The fourth light-hole miniband of a GaAs/AlGaAs superlattice with seven layers in 31.5 nm

At zero in-plane momentum, a light hole's envelope u(z) has H = −(d/dz) p (d/dz) + V, with p = (38.1/m) meV nm² for a relative mass m. These model layers repeat without end:

layer | material | d (nm) | V (meV) | m
1 | Al0.3Ga0.7As | 3.5 | 150 | 0.12
2 | GaAs | 6 | 0 | 0.09
3 | Al0.3Ga0.7As | 2 | 150 | 0.12
4 | GaAs | 7 | 0 | 0.09
5 | Al0.1Ga0.9As | 3.5 | 50 | 0.1
6 | Al0.3Ga0.7As | 2.5 | 150 | 0.12
7 | GaAs | 7 | 0 | 0.09

Enclose miniband 4 for all Bloch vectors, in meV.

All bounds are rounded outwards (lower ones down, upper ones up). Widths, gaps and percentages come from the printed bounds.

A free (Neumann) cut lets u jump, so it can only lower the levels. A hard (Dirichlet) one forces u = 0, and can only raise them. Neither leaves any dependence on the Bloch vector. Cutting all seven interfaces leaves boxes with levels V + p(jπ/d)², from j = 0 if free and j = 1 if hard. Here p ≈ 317.5, 423.33, 317.5, 423.33, 381.0, 317.5, 423.33 and pπ²/d² ≈ 255.8, 116.1, 783.4, 85.27, 307.0, 501.4, 85.27. Rounded outwards, the free levels start 0, 0, 0, 50, 85 and the hard ones 86, 86, 117, 342, 342.

Cutting through the middles of layers 1, 3 and 6 leaves three wells.

between layers | lowest free levels ≥ | lowest hard levels ≤
1 and 3 | 32.0, 131.6 | 54.6, 220.7
3 and 6 | 23.5, 84.9, 157.3 | 33.5, 120.8, 236.1
6 and 1 | 28.5, 112.3 | 42.3, 170.6

Sorted, these put miniband 4 in [84.9, 120.8] and miniband 5 above 112.3, which doesn't separate them.

Each level is certified by a count. A layer's solution with end values u and w gives ⟨H − E⟩ = a(u² + w²) − 2buw, where q = √(|E − V|/p), a = pq cot qd and b = pq/sin qd (hyperbolic if E < V). Adding these forms gives an exact Schur complement, a cyclic matrix in which neighbouring interfaces couple by −b (the last by +b if u is antiperiodic). So the levels below E number Σ ⌊qd/π⌋, over layers with E > V, plus that matrix's negative pivots (Wittrick–Williams).

By Floquet theory the bottom of miniband 4 is the fourth antiperiodic level. At E = 97, with p and q unrounded in the later columns:

layer | E − V | q | qd | a | b
1 | −53 | 0.4086 | 1.430 | 145.482 | 65.859
2 | 97 | 0.4787 | 2.872 | −733.573 | 761.047
3 | −53 | 0.4086 | 0.817 | 192.604 | 142.369
4 | 97 | 0.4787 | 3.351 | 954.651 | −975.921
5 | 47 | 0.3512 | 1.229 | 47.563 | 142.018
6 | −53 | 0.4086 | 1.021 | 168.371 | 107.338
7 | 97 | 0.4787 | 3.351 | 954.651 | −975.921

From the interface before layer 1, the diagonal is 1100.133, −588.091, −540.969, 1147.255, 1002.214, 215.934, 1123.022 and the corner entry −975.921. These rounded entries have pivots 1100, −592, 437, 1101, 137, 68.8, 1.4, of the same signs as the exact ones, so the count is 2 + 1 = 3 and the bottom is above 97.

The top of miniband 4 is the fourth periodic level. At E = 100:

layer | E − V | q | qd | a | b
1 | −50 | 0.3968 | 1.389 | 142.701 | 66.997
2 | 100 | 0.4860 | 2.916 | −897.142 | 920.433
3 | −50 | 0.3968 | 0.794 | 190.763 | 143.232
4 | 100 | 0.4860 | 3.402 | 771.623 | −798.584
5 | 50 | 0.3623 | 1.268 | 43.131 | 144.604
6 | −50 | 0.3968 | 0.992 | 166.166 | 108.333
7 | 100 | 0.4860 | 3.402 | 771.623 | −798.584

From the interface before layer 1, the diagonal is 914.324, −754.441, −706.379, 962.386, 814.754, 209.297, 937.789 and the corner entry 798.584. These rounded entries have pivots 914, −759, 409, 912, 116, 28.5, −3.1, of the same signs as the exact ones, so the count is 2 + 2 = 4 and the top is below 100.

Bisecting on the same count gives the levels for each choice of cut:

cut at | bottom ≥ | top ≤ | excess over the last row's width | time
every interface | 50 | 342 | 9765% | –
every barrier | 84.9 | 120.8 | 1113% | 0.6 s
middle of layer 1 only | 97.02 | 100.01 | 1.0% | 0.1 s on average
middle of layer 2 only | 45.3 | 126.1 | 2630% | –
middle of layer 3 only | 90.0 | 107.8 | 501% | –
middle of layer 4 only | 49.9 | 122.3 | 2346% | –
middle of layer 5 only | 95.8 | 126.6 | 941% | –
middle of layer 6 only | 93.1 | 105.9 | 332% | –
middle of layer 7 only | 45.4 | 126.2 | 2630% | –
no cut | 97.02 | 99.98 | – | 70 ms

The free cut in layer 3 loses about 7.0 at the bottom. Adding γu² just after it and subtracting γu² just before it changes nothing in the uncut crystal, but makes the bound 94.75 at γ = 69, 97.02 at γ = 140 and 71.58 at γ = 280 meV nm. These γ are chosen from the uncut crystal's edge state, as about half, once and twice its p(du/dz)/u ≈ 138 there.

With no cut, the bottom is also at most 97.03 and the top at least 99.97, so the width lies in [2.94, 2.96]. Miniband 3 ends in [45.14, 45.15], so the gap below lies in [51.87, 51.89]. Miniband 5 starts in [126.81, 126.82], so the gap above lies in [26.83, 26.85].